The quadrupole polarizability of a well with a hard wall, in two dimensions

One particle moves in the 2D continuum with H = −½∇² + V and V = 40r²/(1 − r²)² − 10/(1 − r²) for r < 1, with a hard wall at r = 1. The positive function ψ = (1 − r²)⁵ solves Hψ = Eψ with E = 0, and so is the ground state. For W = r² cos 2φ, bound α = 2⟨Wψ|(H − E)⁻¹|Wψ⟩/⟨ψ|ψ⟩ from both sides, using only averages in ψ. Bounds are rounded outwards. Widths are taken from the printed bounds; other table entries, intermediate steps and diagnostics use unrounded values.

As an exception, percentages come from the printed numbers.

The density ψ² has ⟨r²⟩ = 1/12, ⟨r⁴⟩ = 1/78 and ⟨r⁶⟩ = 1/364. With u = rψ′/ψ, ⟨u²r²⟩ = 5/9, ⟨u²r⁴⟩ = 20/117 and ⟨u²r⁶⟩ = 50/819, and by parts ⟨2urᵏ⟩ = −(k + 2)⟨rᵏ⟩. The angular factor Y = cos 2φ has mean square 1/2, and −r²∇²Y = 4Y.

For a trial response Fψ, the energy above E is ½⟨|∇F|²⟩, so Hylleraas's principle reads α ≥ ⟨4FW − |∇F|²⟩. With F = f(r)Y this is (1/2)⟨4fr² − f′² − 4f²/r²⟩. The best multiple of r² gives Kirkwood's α ≥ (1/2)×(1/39)²/(2/3) = 1/2028 ≈ 0.0004930. Adding r⁴ gives the matrix [2/3, 2/13; 2/13, 5/91] and source v = (1/39, 1/182), so f = r²/23 − r⁴/46 and α ≥ (1/2)×(25/25116) = 25/50232 ≈ 0.00049769.

From above, take any flow J that carries the induced charge, −∇·(ψ²J) = 2ψ²W. Then ⟨4FW − |∇F|²⟩ = ⟨|J|² − |J − ∇F|²⟩, so α ≤ ⟨|J|²⟩ (Thomson's principle), with no need for a gap. For J = aY r̂ + br∇Y, any a(r) fixes 4b = 2r³ + ra′ + (1 + 2u)a, and α ≤ (1/2)⟨a² + 4b²⟩. A purely angular flow gives α ≤ (1/2)⟨r⁶⟩ = 1/728 ≈ 0.001374. For a = cr, the bound is (1/8)[1/91 − 2×(4/39)c + Bc²], with B = 4×(5/9) − 8×(1/12) = 14/9. At c = 6/91 it is α ≤ 5/9464 ≈ 0.0005284. Two terms have B = [14/9, 44/117; 44/117, 101/819] and the source 4v, so a = 2r/23 − 2r³/23 and α ≤ 25/50232 ≈ 0.00049770.

With n terms on each side (powers 2, 4, 6, 8, … in f, and one lower in a):
n | ms | α ≥ | α ≤ | width/α
1 | 0.8 | 0.000493 | 0.000529 | 7.2%
2 | 2 | 25/50232 | 25/50232 | 0

The bounds meet, so J = ∇F and α is exact. Kirkwood's value, 1/2028, is 0.92% too low. Read backwards with the last row, Unsöld's α ≤ 2⟨W²⟩/Δ limits the gap Δ from E to this channel's spectrum to at most 25.76.